Moment hierarchy for the mixed-field Ising antiferromagnet on the frustrated bilayer triangular lattice, J = (0.2, 0.5, 1), g = 8, h = 4

Spins 1/2 with Pauli matrices X, Y, Z sit on the infinite frustrated bilayer triangular lattice. Its 2D cell has two sites (A1, A2), and A1(1,0) is A1 shifted by (1,0) cells. Each cell's 13 bonds form three symmetry classes:
class 1, J₁ = 0.2: A1–A1(1,0), A1–A1(0,1), A1–A1(1,−1), A2–A2(1,0), A2–A2(0,1), A2–A2(1,−1) (in a layer, making separate nets)
class 2, J₂ = 0.5: A1–A2 (rungs, making dimers)
class 3, J₃ = 1: A1–A2(1,0), A1–A2(−1,0), A1–A2(0,1), A1–A2(0,−1), A1–A2(1,−1), A1–A2(−1,1) (diagonals between the layers, making a connected net)
H = Σ J ZᵢZⱼ − h Σ Xᵢ − g Σ Zᵢ counts each bond once, with g = 8 and h = 4. Bound the ground-state energy per site, e.

Bounds and proved ranges are rounded outwards (lower ends down, upper ends up). Gaps and percentages come from the printed numbers.

Let z₁, z₂, z₃ be the means of ⟨ZZ⟩ over each class, x that of ⟨X⟩ over the sites and m that of ⟨Z⟩ over the sites. Then e = 0.6 z₁ + 0.25 z₂ + 3z₃ − 4x − 8m. Squares give a first bound. Products are symmetrized, so that anticommuting strings cancel, and a string outside H is bounded by ±1.
Call A1 site 0 and A1(1,0), A1(−1,0), A1(0,1), A1(0,−1), A1(1,−1), A1(−1,1), A2, A2(1,0), A2(−1,0), A2(0,1), A2(0,−1), A2(1,−1), A2(−1,1) sites 1 to 13, with T₁ = Z₀Z₁+Z₀Z₂+Z₀Z₃+Z₀Z₄+Z₀Z₅+Z₀Z₆, T₂ = Z₀Z₇, T₃ = Z₀Z₈+Z₀Z₉+Z₀Z₁₀+Z₀Z₁₁+Z₀Z₁₂+Z₀Z₁₃, T₄ = X₀ and T₅ = Z₀. For V = −1.09 − 0.01 T₁ − 0.05 T₂ − 0.1 T₃ + 0.82 T₄ + T₅,
  0 ≤ V² = 1.1881 + 0.0218 T₁ + 0.109 T₂ + 0.218 T₃ − 1.7876 T₄ − 2.18 T₅ + 0.0001 T₁² + 0.001 T₁T₂ + 0.002 T₁T₃ − 0.0164 T₁T₄ − 0.02 T₁T₅ + 0.0025 T₂² + 0.01 T₂T₃ − 0.082 T₂T₄ − 0.1 T₂T₅ + 0.01 T₃² − 0.164 T₃T₄ − 0.2 T₃T₅ + 0.6724 T₄² + 1.64 T₄T₅ + T₅².
On average T₁ = 6z₁, T₂ = z₂, T₃ = 6z₃, T₄ = x, T₅ = m, T₁² ≤ 24 + 12z₁, T₁T₂ = 6z₃, T₁T₃ ≤ 18 + 6z₂ + 12z₃, T₁T₄ = 0, T₁T₅ = 6m, T₂² = 1, T₂T₃ = 6z₁, T₂T₄ = 0, T₂T₅ = m, T₃² ≤ 24 + 12z₁, T₃T₄ = 0, T₃T₅ = 6m, T₄² = 1, T₄T₅ = 0 and T₅² = 1, so 0.312 z₁ + 0.121 z₂ + 1.338 z₃ − 1.7876 x − 3.6 m ≥ −3.1414.
Multiplying by 20/9 gives e ≥ −6.98089 + R, with the remainder R = −0.09334 z₁ − 0.01889 z₂ + 0.02667 z₃ − 0.02756 x (rounded away from zero). Since z₁ ≤ 1, z₂ ≤ 1, z₃ ≥ −1 and x ≤ 1, R ≥ −0.16646. So e ≥ −7.1474.

Any state bounds e from above. These repeat a unit along the given cell vectors, perhaps with commuting or disjoint gates on top, so that interval arithmetic can evaluate them on the infinite lattice.
optimized unit | repeated by | e ≤
two unentangled spins | (1,0) (0,1) | −6.6185
two spins with 13 commuting gates exp(−iθSᶻSᶻ), one a bond, in local axes | (1,0) (0,1) | −6.6702
one 16-site cluster | (3,−2) (1,2) | −6.6509
one 16-site cluster joined by four 4-site gates | (2,−2) (1,3) | −6.6645

The matrix ⟨P†Q⟩ over any list of operators is positive semidefinite in every state. A ground state averaged over symmetries keeps its energy, so entries can be equated under translations and 24 point operations, and many vanish or coincide by spin symmetries and time reversal. Optimizing over the remaining entries, or moments, is a semidefinite program, whose dual certificate is verified in interval arithmetic. The list is centred on A1, with 1 included, and reach is the sum of an operator's sites' distances from the centre, in bonds. For example, with A1, A1(1,0), A2, A2(1,0) as sites 0 to 3, the matrix's real part includes
P \ Q | Z₀ | Z₁ | Z₂ | Z₃ | iY₀
Z₀ | 1 | z₁ | z₂ | z₃ | x
Z₁ | z₁ | 1 | z₃ | z₂ | 0
Z₂ | z₂ | z₃ | 1 | z₁ | 0
Z₃ | z₃ | z₂ | z₁ | 1 | 0
iY₀ | x | 0 | 0 | 0 | 1

rung | operators added (how many) | moments | e ≥ | relative gap to −6.6702 | uncertified z₁, z₂, z₃, x, m | seconds
1 | X, Y, Z to reach 1 (42); H's own bond strings to reach 1 (13) | 53 | −6.6860 | 0.24% | 0.36, 0.34, 0.31, 0.78, 0.60 | <0.1
2 | X, Y, Z to reach 2 (114); H's own bond strings to reach 2 (55) | 186 | −6.6778 | 0.11% | 0.37, 0.35, 0.32, 0.78, 0.60 | 0.3
3 | other Pauli strings on bonds to reach 1 (104) | 607 | −6.6737 | 0.052% | 0.37, 0.35, 0.33, 0.78, 0.61 | 1
4 | X, Y, Z to reach 3 (222); H's own bond strings to reach 4 (187) | 1607 | −6.6734 | 0.048% | 0.37, 0.35, 0.33, 0.78, 0.61 | 12

Starting from rung 3's −6.6737, each group of operators is either dropped or extended by one shell, and the extensions' gains were used to choose rung 4:
operators | e ≥ if dropped | next reach (how many) | moments | e ≥ if extended
X, Y, Z | −6.6830 | 3 (222) | 1009 | −6.6735
H's own bond strings | −6.6738 | 3 (127) | 933 | −6.6737
other Pauli strings on bonds | −6.6778 | not run | – | –
Dropping X, Y, Z costs most, 0.0093 or 266% of that rung's gap. Of the extensions that were run, that of X, Y, Z gains most, 0.0002 or 5.7% of that rung's gap.

Rung 4 raises the −7.1474 worked out above to −6.6734, with a separate certificate that isn't printed. So −6.6734 ≤ e ≤ −6.6702, which is 0.0517 to 0.0549 below the unentangled state's −6.6185. Diagonalizing 16 sites with periods (3,−2) (1,2) gives an uncertified −6.6726. Minimizing and maximizing a mean under rung 3 and e ≤ −6.6702 bounds it too.
symmetry-averaged mean | rung 4, uncertified | best trial state | proved range
z₁ | 0.368 | 0.370 | 0.340 to 0.396
z₂ | 0.352 | 0.355 | 0.315 to 0.388
z₃ | 0.332 | 0.338 | not run
x | 0.782 | 0.783 | not run
m | 0.606 | 0.608 | 0.584 to 0.628
ZZ on A1–A1(1,1) (2 steps) | 0.374 | not run | 0.347 to 0.404
ZZ on A1–A1(2,0) (2 steps) | 0.371 | not run | 0.342 to 0.401
ZZ on A1–A1(2,1) (3 steps) | 0.368 | not run | 0.332 to 0.402
ZZ on A1–A2(2,1) (3 steps) | 0.366 | not run | not run
ZZ on A1–A1(2,2) (4 steps) | 0.371 | not run | not run

At other values of h, rung 3 and a state with commuting gates, its repeating unit and angles chosen afresh for each row, give these bounds, beside some of the rung's uncertified means:
h | e ≥ | e ≤ | relative gap | x | ZZ on A1–A1(1,1)
1 | −4.5804 | −4.5739 | 0.14% | 0.57 | 0.65
2 | −5.2056 | −5.1997 | 0.11% | 0.67 | 0.53
3 | −5.9130 | −5.9084 | 0.078% | 0.74 | 0.44
5 | −7.4729 | −7.4702 | 0.036% | 0.81 | 0.33
6 | −8.3012 | −8.2991 | 0.025% | 0.84 | 0.28
8 | −10.0218 | −10.0204 | 0.014% | 0.88 | 0.22